Frustrating spins 1 and 7/2 on a 2×3 grid

Sites 1, 3, 4, 6 have spin s = 1; sites 2, 5 have spin s = 7/2. H = Σ J Sᵢ·Sⱼ over 7 bonds:
J = 1 on 1–4, 3–6, 4–5, 5–6
J = −1 on 2–5
J = x on 1–2, 2–3
As x rises from 0, bound the first point x* at which the ground state's total spin changes.

Bounds are rounded outwards (lower ones down, upper ones up), and the intercepts and slopes of the states' lines are rounded up. Percentages come from the printed bounds.

Write H = A + xB. For x ≤ 0, Lieb–Mattis applies to the sublattices {1,2,3,5} and {4,6}, of spins 2×1 + 2×7/2 = 9 and 2×1 = 2, so S = 7. Let E be the lowest energy with S = 7, and F that of the other 11 sectors. Certified diagonalization (<0.1 s) gives, at x = 0:
S | multiplets | energy ≥ | slope ⟨B⟩ ≤
3 | 79 | −18.580 | −8.285
4 | 80 | −19.780 | −4.332
5 | 76 | −20.874 | −0.686
6 | 66 | −21.846 | 3.238
7 | 50 | −22.721 | 6.825
8 | 31 | −18.808 | 6.877
9 | 15 | −14.288 | 6.929
10 | 5 | −9.113 | 6.982
The 4 sectors left out have energy ≥ −10.962.

Split B into solvable pieces, with S(…) summing spins:
  S₂·S(1,3) ≥ −2×(7/2 + 1) = −9
So B ≥ −9. By Weyl, F ≥ −21.846 − 9x while E's state at x = 0 gives E ≤ −22.72 + 6.825x, so x* ≥ 0.874/15.825 ≥ 0.0552.

E and F are concave, so they lie above their chords and below their states' lines ⟨A⟩ + x⟨B⟩. The spin holds while one of E's lines is under F's chords, and has changed once one of F's lines is under E's chords. A coarse scan first finds the spin changed at x = 0.5, so start there.
x = 0.5: E ≥ −19.377 with line −22.587 + 6.422x, and F ≥ −22.782 (S = 3) with line −18.531 − 8.5x.
  −22.72 + 6.825x minus F's chord is −0.874 at 0 and 3.4745 at 0.5, so x* ≥ 0.5×0.874/4.3485 ≥ 0.10.
  S = 6's line from x = 0, −21.845 + 3.238x, minus E's chord is 0.876 at 0 and −0.849 at 0.5, so x* ≤ 0.5×0.876/1.725 ≤ 0.26.
x = 0.2: E ≥ −21.364 with line −22.712 + 6.746x, and F ≥ −21.3 (S = 6) with line −21.665 + 1.828x.
  [0, 0.2] is safe: at worst, at 0.2, −21.362 < −21.300.
  −22.712 + 6.746x minus F's chord is −0.0628 at 0.2 and 3.443 at 0.5, so x* ≥ 0.2 + 0.3×0.0628/3.5058 ≥ 0.2053.
  −21.665 + 1.828x minus E's chord is 0.0646 at 0.2 and −1.374 at 0.5, so x* ≤ 0.2 + 0.3×0.0646/1.4386 ≤ 0.2135.
x = 0.218: E ≥ −21.2417 with line −22.71 + 6.7358x, and F ≥ −21.2673 (S = 6) with line −21.6611 + 1.807x.
  −22.71 + 6.7358x minus F's chord is −0.06284 at 0.2 and 0.0257044 at 0.218, so x* ≥ 0.2 + 0.018×0.06284/0.0885444 ≥ 0.2127.
  −21.6611 + 1.807x minus E's chord is 0.0643 at 0.2 and −0.025474 at 0.218, so x* ≤ 0.2 + 0.018×0.0643/0.089774 ≤ 0.2129.

So 0.2127 ≤ x* ≤ 0.2129. The width is 0.094% of the lower end, and Weyl's bound reached 26% of that end. To first order in x, S = 6 would cross at (−21.846 + 22.721)/(6.825 − 3.238) ≈ 0.244. Classical spins start to cant near 0.197. Further diagonalization finds a ground state with S = 6 at x = 0.214; S = 3 at x = 0.5, 1, 1.5, 2, 3, 5 and 10.